Weighted clusters for a Kitaev–Γ-type model on the square-octagon lattice, K = (−1, −1), Γ = 0.2

Spins 1/2 with Pauli matrices σ = (X, Y, Z) sit on the infinite square-octagon lattice (4.8²). Its 2D cell has eight sites (A1 to A8), and A5(0,1) is A5 shifted by (0,1) cells. Each cell's twelve bonds form two symmetry classes:
class 1, K₁ = −1: x-bonds A1–A8, A2–A5, A3–A4, A6–A7; y-bonds A1–A3, A2–A7, A4–A8, A5–A6 (making squares)
class 2, K₂ = −1: z-bonds A1–A2, A3–A5(0,1), A4–A6(1,1), A7–A8(−1,0) (making dimers)
H = Σ K σᵞᵢσᵞⱼ + Γ Σ (σᵅᵢσᵝⱼ + σᵝᵢσᵅⱼ) counts each bond once, with Γ = 0.2. Here γ is the bond's own axis, and α and β are the other two. Bound the ground-state energy per site, e.

Bounds are rounded outwards (lower ones down, upper ones up). Gaps and percentages come from the printed numbers.

Let k₁, k₂ be the means of ⟨σᵞσᵞ⟩ over each class and g₁, g₂ those of ⟨σᵅσᵝ + σᵝσᵅ⟩ over each class. Then e = −k₁ − 0.5 k₂ + 0.2 g₁ + 0.1 g₂. A symmetry that permutes the bonds' axes permutes X, Y and Z with them, by a rotation that includes time reversal if the permutation is odd. One bond is diagonal in Bell states, with levels 1, 1, −1.4, −0.6. Term by term, e ≥ −(3/2) × 1.4 = −2.1000.

Any state bounds e from above. These repeat a unit along the given cell vectors, perhaps with commuting or disjoint gates on top, so that interval arithmetic can evaluate them on the infinite lattice.
optimized unit | repeated by | e ≤
16 unentangled spins | (1,0) (0,2) | −0.6707
16 spins with 24 commuting gates exp(−iθSᶻSᶻ), one a bond, in local axes | (1,0) (0,2) | −0.9284
one 16-site cluster | (1,0) (0,2) | −0.9417
one 16-site cluster joined by three 4-site gates | (1,0) (0,2) | −0.9799

For Anderson's cluster bound, spread one cell's total couplings, −8 for k₁, −4 for k₂, 1.6 for g₁ and 0.8 for g₂, over the matching terms in a cluster, to make an operator W. Averaged over its symmetry copies, ⟨W⟩ = 8e in the ground state, so e ≥ λ/8 for its lowest eigenvalue λ. The weights can be tuned, and other terms added with weights that cancel over equivalent places, since neither changes that average. These are five of 33 clusters tried with tuned weights, each the best trade-off of bound and simplicity in its size range, except IV, picked as a weaker contrast:
I, A1 with its three neighbours and one further site: A1, A2, A3, A8, A4
II, A1 with its three neighbours and three further sites: A1, A2, A3, A8, A4, A5(0,1), A7(1,0)
III, a class-1 square with its four neighbours: A1, A3, A4, A8, A2, A5(0,1), A7(1,0), A6(1,1)
IV, an octagon: A1, A2, A5, A3(0,−1), A4(0,−1), A6(1,0), A7(1,0), A8
V, A1 with its three neighbours and six further sites: A1, A2, A3, A8, A4, A6(1,1), A5, A7, A5(0,1), A7(1,0)

The table has certified lower bounds on e, with the number of free weights in brackets. The gap is from a row's best bound to the best trial state's energy, relative to that energy's magnitude, 0.9799.
cluster | sites | bonds by class | equal weights | tuned weights | added pair terms | added four-site terms | gap | seconds
I | 5 | 4+1 | −1.2767 | −1.1700 (2) | −1.1388 (21) | −1.1342 (48) | 16% | 0.2
II | 7 | 4+3 | −1.1309 | −1.1157 (4) | −1.1011 (63) | not run | 12% | 5
III | 8 | 4+4 | −1.1029 | none free | −1.1010 (1) | not run | 12% | <0.1
IV | 8 | 4+4 | −1.4617 | none free | −1.4617 (2) | not run | 49% | <0.1
V | 10 | 6+4 | −1.1407 | −1.0831 (8) | not run | not run | 11% | 3
On V, tuned weights close 36% of the gap from −1.1407. The 7 sites of II beat the 8 of IV by 0.3606.

Number the sites of V from 1 to 10. Each row's terms share its weight evenly.
for | terms | equal weight | mean in a ground state of that W | tuned weight
k₁ | 1–3, 1–4 | −8/3 | 0.550 | −4
k₁ | 2–7, 2–8 | −8/3 | 0.679 | −0.9
k₁ | 3–5, 4–5 | −8/3 | 0.409 | −3.1
k₂ | 1–2 | −1 | 0.265 | −1.8
k₂ | 3–9, 4–10 | −2 | 0.662 | −1.7
k₂ | 5–6 | −1 | 0.782 | −0.5
g₁ | 1–3, 1–4 | 8/15 | −0.897 | 0.8
g₁ | 2–7, 2–8 | 8/15 | −1.147 | 0.2
g₁ | 3–5, 4–5 | 8/15 | −0.615 | 0.6
g₂ | 1–2 | 0.2 | −0.786 | 0.3
g₂ | 3–9, 4–10 | 0.4 | −1.275 | 0.4
g₂ | 5–6 | 0.2 | −1.505 | 0.1
Equal weights let k₁ be 0.409 on 3–5 but 0.679 on the equivalent 2–7. Tuning gives these two terms the weights −1.6 and −0.45, and both means become 0.517 in a mixture of the tuned W's lowest states. With these rounded weights, interval Cholesky factorization proves W ≥ −8.6662, so e ≥ −1.0833. The table's −1.0831 comes from a separate certificate, with the weights tuned to seven decimals.

The best lower bound is the table's entry for V with tuned weights, whose certificate isn't printed. So −1.0831 ≤ e ≤ −0.9799, which is 0.3092 to 0.4124 below the unentangled state's −0.6707. Diagonalizing 16 sites with periods (1,0) (0,2) gives an uncertified −1.0163.
uncertified mean | optimum of cluster V | best trial state | difference × coefficient in e
k₁ | 0.5175 | 0.4978 | 0.0197
k₂ | 0.5695 | 0.4723 | 0.0486
g₁ | −0.8505 | −0.8227 | 0.0056
g₂ | −1.1071 | −0.8153 | 0.0292
The last column adds up to 0.1031, which differs from cluster V's gap of 0.1032 owing to rounding.

Reusing cluster III, without added terms, at other values of Γ gives these bounds, beside its uncertified means:
Γ | e ≥ | k₁ | k₂ | g₁ | g₂
−0.4 | −1.3989 | 0.50 | 0.60 | 0.89 | 1.23
−0.2 | −1.1029 | 0.51 | 0.60 | 0.81 | 1.28
0 | −0.8661 | 0.58 | 0.58 | 0.00 | 0.00
0.4 | −1.3989 | 0.50 | 0.60 | −0.89 | −1.23
0.6 | −1.7018 | 0.49 | 0.60 | −0.92 | −1.21
1 | −2.3161 | 0.47 | 0.60 | −0.94 | −1.20
Used as a trial state at another Γ, the original ground state has energy e + (g₁ + 0.5 g₂)(Γ − 0.2), which can't be below that row's bound. Since e ≤ −0.9799, Γ = 1 gives g₁ + 0.5 g₂ ≥ (−2.3161 + 0.9799)/0.8 ≥ −1.671 and Γ = 0 gives g₁ + 0.5 g₂ ≤ (−0.8661 + 0.9799)/(−0.2) ≤ −0.569.